Temple's bound with a proved gap for a 12-site piece of the triangular lattice in the Hubbard model

The sites, with one orbital each, lie on a triangular grid:

             1
   2       3   4
 5   6   7       8
       9  10  11  12

The 17 nearest-neighbour bonds are 3–4, 5–6–7, 9–10–11–12, 1–3, 1–4, 2–5, 2–6, 3–7, 4–8, 6–9, 7–9, 7–10, 8–11 and 8–12. The Hamiltonian is H = −t Σ hᵢⱼ + Σ εᵢnᵢ + U Σ nᵢ↑nᵢ↓, where hᵢⱼ = Σσ (c†ᵢσ cⱼσ + h.c.) hops along a bond. Here t = −1 and U = 2, so energies are in units of |t|. The site energy εᵢ is 2 on site 8, and 0 elsewhere.

With four electrons and total spin 0, this finite lattice model has 1,716 multiplets, with energies E₀ ≤ E₁ ≤ …. We bound E₀ from both sides, using only products of the Hamiltonian with vectors.

Bounds are rounded outwards: lower ones (including Temple's ρ) down, and upper ones (the mean energies) up. Differences and percentages come from the printed numbers.

Temple's inequality says that a state with mean energy m and variance σ² gives E₀ ≥ m − σ²/(ρ − m), provided that m < ρ ≤ E₁. It follows from ⟨(H − E₀)(H − ρ)⟩ ≥ 0. A Ritz value for E₁ is an upper bound, so it can't serve as ρ. But the repulsion is positive, so no level Eⱼ falls as U grows, and at U = 0 all are known. The one-electron levels are −2.1516, −1.5650, −1.3041, −1.2056, −1, −0.5786, −0.2924, 0.2545, 1.5964, 1.9616, 2.8804 and 3.4042. Listing their occupations from the lowest up, the free singlets begin:

level | occupations | energy
E₀ | 22 | −7.4332
E₁ | 211 | −7.1723
E₂ | 2101 | −7.0738
E₃ | 202 | −6.9114
E₄ | 21001 | −6.8682
E₅ | 2011 | −6.8129
E₆ | 2002 | −6.7144
E₇ | 20101 | −6.6073
E₈ | 121 | −6.5857
E₉ | 20011 | −6.5088
E₁₀ | 1201 | −6.4872
E₁₁ | 210001 | −6.4468
E₁₂ | 112 | −6.3248

The free E₁ gives ρ = −7.173, but at U = 2 the best trial state has m = −6.6958956, which is above it. So start from E₁₂ ≥ −6.325 and raise U in steps, with the start and the steps planned from the numerical low spectrum up to the final U. Eⱼ ≥ x means that at most j levels lie below x, so finding i of them in a window under x leaves at most j − i below the window, there and at all larger U. Residuals verify each value to 10⁻⁴ (0.06 s in all, without the planning).

U | known | eigenvalues found below that | conclusion
0.2 | E₁₂ ≥ −6.325 | −6.3293 | E₁₁ ≥ −6.330
0.35 | E₁₁ ≥ −6.330 | −6.3435 | E₁₀ ≥ −6.344
0.5 | E₁₀ ≥ −6.344 | −6.3641, −6.3811 | E₈ ≥ −6.382
0.7 | E₈ ≥ −6.382 | −6.3993, −6.4189, −6.4811 | E₅ ≥ −6.482
1.5 | E₅ ≥ −6.482 | −6.4862 | E₄ ≥ −6.487
1.75 | E₄ ≥ −6.487 | −6.4959, −6.4968 | E₂ ≥ −6.497
2 | E₂ ≥ −6.497 | −6.5513 | E₁ ≥ −6.552

So ρ = −6.552 is valid at U = 2, whereas such a chain from E₁₀ or E₁₁ is estimated to end near −6.67. The trial states are Lanczos vectors grown from the free ground singlet, which has Σ⟨nᵢ↑nᵢ↓⟩ = 0.0011 + 2×0.0007 + 0.1449 + 0.0090 + 0.0584 + 0.1505 + 0.0001 + 0.0999 + 0.0771 + 0.0241 + 0.0025 = 0.5690, and so m ≈ −7.4332 + 2×0.5690. The tridiagonal matrix begins with −6.30, −0.54, 0.49, 2.87, 3.57 on its diagonal and 1.22, 3.06, 4.10, 4.82 beside it. Lehmann's bound is Temple's for the vector of the same Krylov space that makes it highest. Widths are shares of the 0.401 that m gains in all.

Lanczos steps | m ≥ E₀ | σ² | ρ − m | Temple | width | Lehmann | width
0 | −6.295 | 1.49 | −0.257 | no bound | – | no bound | –
1 | −6.544 | 0.372 | −0.008 | no bound | – | no bound | –
2 | −6.609 | 0.191 | 0.057 | −10.0 | 846% | −8.98 | 591%
3 | −6.638 | 0.0995 | 0.086 | −7.80 | 290% | −7.32 | 170%
4 | −6.652 | 0.0528 | 0.100 | −7.18 | 132% | −6.93 | 69%
6 | −6.669 | 0.0343 | 0.117 | −6.97 | 75% | −6.764 | 24%
8 | −6.679 | 0.0207 | 0.127 | −6.85 | 43% | −6.722 | 11%
10 | −6.6862 | 0.0148 | 0.1342 | −6.80 | 28% | −6.708 | 5.4%
12 | −6.6909 | 0.00797 | 0.1389 | −6.749 | 14% | −6.702 | 2.8%
15 | −6.6941 | 0.00325 | 0.1421 | −6.717 | 5.7% | −6.6980 | 0.97%
20 | −6.69540 | 0.000537 | 0.14340 | −6.6992 | 0.95% | −6.69604 | 0.16%
25 | −6.695842 | 0.000168 | 0.143842 | −6.6971 | 0.31% | −6.695909 | 0.017%
30 | −6.6958956 | 0.0000067 | 0.1438956 | −6.695943 | 0.012% | −6.695902 | 0.0016%

Taking E₀ ≈ −6.6958956, after 10 steps the upper bound is off by 0.0097 and Temple's by 0.10. The inequality allows the admixed states to sit at ρ, 0.144 above E₀, while their typical excitation energy σ²/(m − E₀) is 0.0148/0.0097 ≈ 1.5. Temple's last bound is −6.695943, and Lehmann's best gives −6.695902 ≤ E₀ ≤ −6.6958956. This singlet is nondegenerate, with the next at least 0.1438956 higher.